The order of the low levels of BH₂⁵⁺ (line with spacings R and 3R/2, R = 1 bohr)

Two electrons move in the continuum around fixed nuclei: H(1), H(2) and B lie on a line in that order, with spacings R and 3R/2, where R = 1. In atomic units Ĥ = h₁ + h₂ + 1/r₁₂, with h = −∇²/2 − 1/r_H(1) − 1/r_H(2) − 5/r_B. Energies omit the nuclear repulsion, 1/1 + 5/1.5 + 5/2.5 ≈ 6.333. The point group is C∞v, of whose rotations about the z axis only multiples of 45° are used to sort the states. Levels are numbered 1¹Σ⁺, 2¹Σ⁺, … in each sector. How much of their order can be proved?

Bounds are rounded outwards (lower ones down, upper ones up). Gaps come from the printed numbers.

The states of h below −1.83 are counted by the eigenvalues above 1 of its Birman–Schwinger kernel. Expanding that in 1518 Sturmians, with a bound on the rest, shows that eigenvalue number 16 is at most 0.952, so there are only 15: 7×σ + 3×π + δ. Gaussian orbitals |i⟩ approximate those, and 7×σ + 3×π + δ more allow for correlation. Bounds on their residuals prove h ≥ Σ eᵢ|i⟩⟨i| − 1.83(1 − P), where P projects on all 30. These are the main ones used below, with their radius about the centre of charge, their mean inverse distance from each kind of centre (which shows where they sit) and their e:

orbital | √⟨r²⟩ | ⟨1/r_H(1)⟩ | ⟨1/r_H(2)⟩ | ⟨1/r_B⟩ | e
1σ | 0.664 | 0.40 | 0.67 | 5.00 | −13.571
2σ | 1.01 | 0.66 | 1.31 | 1.09 | −4.789
1π | 1.17 | 0.40 | 0.64 | 1.27 | −4.135
3σ | 1.52 | 0.33 | 0.48 | 1.29 | −3.917
4σ | 1.7 | 1.16 | 1.12 | 0.77 | −3.327
2π | 1.8 | 0.56 | 0.72 | 0.63 | −2.512

Without repulsion a configuration has its bare energy, the sum of its e. A state with an electron outside P is only known to lie above −13.571 − 1.83 = −15.401, a ceiling on every bound from these orbitals. Bazley's projection restores part of the repulsion: by Cauchy–Schwarz, 1/r₁₂ is at least the operator that is (Q r₁₂ Q)⁻¹ on a set Q of configurations and 0 elsewhere, so that replacement lowers every level. Here Q holds all 900 products, and the true Ĥ in the same space gives upper bounds (18 s). Each gap is relative to the level's distance below the one-electron ion at −13.568.

level | leading configuration (uncertified) | its bare energy | lower | upper | gap
1¹Σ⁺ | (1σ)² 98% | −13.571 − 13.571 = −27.142 | −24.369 | −24.159 | 2.0%
1³Σ⁺ | 1σ 2σ 95% | −13.571 − 4.789 = −18.360 | −17.489 | −17.481 | 0.20%
2¹Σ⁺ | 1σ 2σ 92% | −13.571 − 4.789 = −18.360 | −17.421 | −17.399 | 0.57%
1³Π | 1σ 1π 96% | −13.571 − 4.135 = −17.706 | −16.646 | −16.631 | 0.49%
1¹Π | 1σ 1π 93% | −13.571 − 4.135 = −17.706 | −16.560 | −16.529 | 1.0%
2³Σ⁺ | 1σ 3σ 94% | −13.571 − 3.917 = −17.488 | −16.517 | −16.504 | 0.44%
3¹Σ⁺ | 1σ 3σ 92% | −13.571 − 3.917 = −17.488 | −16.395 | −16.358 | 1.3%
3³Σ⁺ | 1σ 4σ 89% | −13.571 − 3.327 = −16.898 | −16.223 | −16.210 | 0.49%
4¹Σ⁺ | 1σ 4σ 85% | −13.571 − 3.327 = −16.898 | −16.164 | −16.136 | 1.1%
2³Π | 1σ 2π 97% | −13.571 − 2.512 = −16.083 | −15.511 | −15.465 | 2.4%
2¹Π | 1σ 2π 96% | −13.571 − 2.512 = −16.083 | −15.494 | −15.440 | 2.9%

The same calculation puts every other level at −15.401 or above, so exactly 4·1 + 2·2 + 3·3 + 2·6 = 29 states lie lower, counting each level's spin and spatial degeneracy. The proved order is 1¹Σ⁺ < 1³Σ⁺ < 2¹Σ⁺ < 1³Π < 1¹Π < 2³Σ⁺ < 3¹Σ⁺ < 3³Σ⁺ < 4¹Σ⁺ < {2³Π, 2¹Π}, with overlapping enclosures in braces.

Separate Temple–Lehmann bounds with correlated Gaussians narrow 1¹Σ⁺ to [−24.1682808, −24.1682700], 1³Σ⁺ to [−17.482157, −17.481827] and 1³Π to [−16.63581, −16.63361].

Where one configuration makes up at least half of both a triplet and a singlet of the same symmetry, the best of these enclosures test Hund's rule. The means are those of the pure configuration in each spin:

configuration | levels | ⟨r₁₂⟩ | ⟨1/r₁₂⟩ | singlet − triplet | lower level
1σ 2σ | 1³Σ⁺, 2¹Σ⁺ | 1.27, 1.24 | 0.947, 1.09 | [0.060827, 0.083157] | triplet
1σ 1π | 1³Π, 1¹Π | 1.06, 1.00 | 1.14, 1.32 | [0.07361, 0.10681] | triplet
1σ 3σ | 2³Σ⁺, 3¹Σ⁺ | 1.15, 1.12 | 1.04, 1.25 | [0.109, 0.159] | triplet
1σ 4σ | 3³Σ⁺, 4¹Σ⁺ | 1.92, 1.90 | 0.686, 0.772 | [0.046, 0.087] | triplet
1σ 2π | 2³Π, 2¹Π | 1.97, 1.96 | 0.615, 0.639 | [−0.029, 0.071] | undecided